Whole electrons as constraints: triplet BC⁺ as its bond stretches, (6e, 8o)

The bond length is set to r = 1.52, 3, 3.8 and 4.9 Å. At each point H is the Coulomb Hamiltonian of 6 electrons in the 8 active orbitals of a ³B₁ CASSCF/STO-3G solution, with 2 inner orbitals (2 a₁) kept full. The orbitals are instead those of ³A₂ at 1.52 Å. This finite model is defined by its integrals in double precision, and its lower bounds say nothing about the continuum.

The active orbitals are rotated to diagonalize their Löwdin population on one side of the bond, A (B), assigned to A if that exceeds ½, and made natural within each side. At 4.9 Å, A has orbitals 1, 2, 3 and 4 of these (C2v labels):
1 (a₁): B 2sσ
2 (b₂): B 2pπ
3 (b₁): B 2pπ
4 (a₁): B 2pσ
5 (a₁): C 2sσ
6 (b₁): C 2pπ
7 (a₁): C 2pσ
8 (b₂): C 2pπ

E(r) is H's lowest triplet eigenvalue, in millihartree (mEh) from −61.320 hartree, and the stretching energy is E(4.9 Å) − E(1.52 Å). Do the density-matrix lower bounds share out fractions of an electron, and what does it buy to forbid that?

Energy bounds are rounded outwards (lower ones down, upper ones up). The gaps and percentages that follow come from the printed numbers, and are rounded up where marked ≤.

⟨H⟩ is linear in the one- and two-electron density matrices (the moments), so its minimum under conditions that every state obeys is a lower bound, here certified in interval arithmetic. The minimizing moments are called the optimum. With annihilators a, occupations n = a†a and their total N, ⟨B†B⟩ ≥ 0 for any linear combination B of monomials aa (D), a†a† (Q) or a†a (G). For aaa (T1) or a†aa (T2), the three-electron terms cancel in ⟨B†B + BB†⟩ ≥ 0. With S_z = S = 1, the sum rules are ⟨X(N↑ − 4)⟩ = ⟨X(N↓ − 2)⟩ = ⟨XS₊⟩ = 0 for X = 1 or a†a.

A count K, meaning a sum of occupations with integer coefficients, has integer eigenvalues, so ⟨(K − j)(K − j − 1)⟩ ≥ 0 for every whole j. This cut is linear in the moments. It says that if ⟨K⟩ has the fractional part f, then K's variance is at least f(1 − f), where G only asks for 0.

Full CI gives a numerically exact trial state Ψ, and a stretching energy of 90.415 mEh. Each lower bound below is followed by its gap to the trial energy, as a share of that. N_A counts the active electrons on A, and is listed by its mean and variance (rounded and uncertified). A ! marks a variance that no state could have.
r | E ≤ | N_A in Ψ | E ≥ by DQG | its N_A | E ≥ by DQG+T1+T2 | its N_A
1.52 Å | 0.21 | 2.381, 0.575 | −29.4 (33%) | 2.423, 0.492 | −2.62 (3.1%) | 2.389, 0.560
3 Å | 78.469 | 2.085, 0.079 | 43.0 (39%) | 2.343, 0.044 ! | 61.70 (19%) | 2.300, 0.044 !
3.8 Å | 88.885 | 2.006, 0.006 | 42.6 (51%) | 2.352, 0.015 ! | 59.8 (32%) | 2.329, 0.014 !
4.9 Å | 90.625 | 2.000, 0.000 | 37.2 (59%) | 2.366, 0.012 ! | 54.3 (40%) | 2.347, 0.012 !
So at 4.9 Å, DQG and DQG+T1+T2 share the charge between the sides as no state or mixture of states could.

At 4.9 Å, Ψ has the leading weights |20002110⟩ 0.890, |02002110⟩ 0.029, |00202110⟩ 0.029, |00022110⟩ 0.029 (digits are occupations), and the mean occupations 1.82, 0.06, 0.06, 0.06, 1.95, 1.00, 1.00, 0.05. The DQG optimum has 1.76, 0.16, 0.16, 0.28, 1.88, 0.50, 0.76, 0.50. Another triplet lies within 1 mEh of Ψ, so a difference in occupations need not be an error. A search over coefficients 0 and ±1 now adds, at first one at a time, cuts that are violated by over 0.001 (n with no arrow counts both spins). Each line describes the optimum under the cuts above it, only the first few are shown, and a sum marked ≈ was taken before rounding. From DQG, each line's cut is the best of up to six tried, except an opening one for N_A.

From DQG, where E ≥ 37.2:
K = N_A = n₁ + n₂ + n₃ + n₄ has the mean 1.758 + 0.165 + 0.165 + 0.278 ≈ 2.366 and, from its terms' variances and covariances, the variance 0.386 + 0.211 + 0.211 + 0.267 + 2(−0.141 − 0.141 − 0.163 − 0.010 − 0.037 − 0.037) ≈ 0.012, below 0.366×0.634 = 0.232 (in Ψ, 2.000 and 0.000). Imposing ⟨(K − 2)(K − 3)⟩ ≥ 0 gives E ≥ 89.445, with 98% of the gap closed.
K = n₁ + n₂↓ + n₃↓ + n₄↓ has the mean 1.917 and the variance 0.062, below 0.917×0.083 = 0.076 (in Ψ, 1.912 and 0.081). Imposing ⟨(K − 1)(K − 2)⟩ ≥ 0 gains next to nothing.

From DQG+T1+T2, where E ≥ 54.3:
K = N_A = n₁ + n₂ + n₃ + n₄ has the mean 2.347 and the variance 0.012, below 0.347×0.653 = 0.227 (in Ψ, 2.000 and 0.000). Imposing ⟨(K − 2)(K − 3)⟩ ≥ 0 gives E ≥ 90.624, with 99.997% of the gap closed.

At 3 Å, the orbitals are 1 [B 2sσ, a₁], 2 [B 2pσ, a₁], 3 [B 2pπ, b₁], 4 [B 2pπ, b₂], 5 [C 2sσ, a₁], 6 [C 2pπ, b₁], 7 [C 2pσ, a₁] and 8 [C 2pπ, b₂], with the first 4 on A. Ψ has the leading weights |20002110⟩ 0.812, |21002100⟩ 0.063, |00022110⟩ 0.027, |00202110⟩ 0.027, and the mean occupations 1.83, 0.14, 0.06, 0.06, 1.94, 1.00, 0.93, 0.05. The DQG optimum has 1.76, 0.26, 0.16, 0.16, 1.89, 0.51, 0.75, 0.51. Another triplet lies within 1 mEh of Ψ, so a difference in occupations need not be an error.

From DQG, where E ≥ 43.0:
K = N_A = n₁ + n₂ + n₃ + n₄ has the mean 1.758 + 0.256 + 0.165 + 0.165 ≈ 2.343 and, from its terms' variances and covariances, the variance 0.385 + 0.259 + 0.209 + 0.209 + 2(−0.149 − 0.148 − 0.148 − 0.028 − 0.028 − 0.009) ≈ 0.044, below 0.343×0.657 = 0.225 (in Ψ, 2.085 and 0.079). Imposing ⟨(K − 2)(K − 3)⟩ ≥ 0 gives E ≥ 72.49, with 83% of the gap closed.
K = n₅ + n₆ + n₇↑ + n₈ has the mean 3.8579 and the variance 0.1168, below 0.8579×0.1421 = 0.1219 (in Ψ, 3.9116 and 0.0833). Imposing ⟨(K − 3)(K − 4)⟩ ≥ 0 gains next to nothing.

From DQG+T1+T2, where E ≥ 61.70:
K = N_A = n₁ + n₂ + n₃ + n₄ has the mean 2.300 and the variance 0.044, below 0.300×0.700 = 0.210 (in Ψ, 2.085 and 0.079). Imposing ⟨(K − 2)(K − 3)⟩ ≥ 0 gives E ≥ 77.739, with 96% of the gap closed.
K = n₁↑ + n₂↑ + n₃↑ + n₄↑ has the mean 1.0869 and the variance 0.0778, below 0.0869×0.9131 = 0.0793 (in Ψ, 1.0795 and 0.0732). Imposing ⟨(K − 1)(K − 2)⟩ ≥ 0 gains next to nothing.

The lower bounds after up to 75 such cuts each (at most 12 a round), with the share of each gap that the cut for N_A alone closes, and that all of them close (– if the search found none violated by over 0.001 at the start, or there was no gap):
r | DQG and cuts | N_A alone | all cuts | DQG+T1+T2 and cuts | N_A alone | all cuts
1.52 Å | −29.4 (33%) | – | 0% | −2.62 (3.1%) | – | –
3 Å | 72.55 (6.5%) | 83% (E ≥ 72.49) | 83% | 77.763 (0.78%) | 96% (E ≥ 77.739) | 96%
3.8 Å | 87.374 (1.7%) | 97% (E ≥ 87.290) | 97% | 88.849 (0.040%) | 99.9% (E ≥ 88.849) | 99.9%
4.9 Å | 89.572 (1.2%) | 98% (E ≥ 89.445) | 98% | 90.624 (≤ 0.0012%) | 99.997% (E ≥ 90.624) | 99.997%

At 4.9 Å, DQG with cuts (48 s, the whole search included) is tighter than DQG+T1+T2 without (12 s). In this orbital space the stretching energy is at least 37.2 − 0.21 = 36.99 mEh by DQG, and at least 90.624 − 0.21 = 90.414 by DQG+T1+T2 and cuts.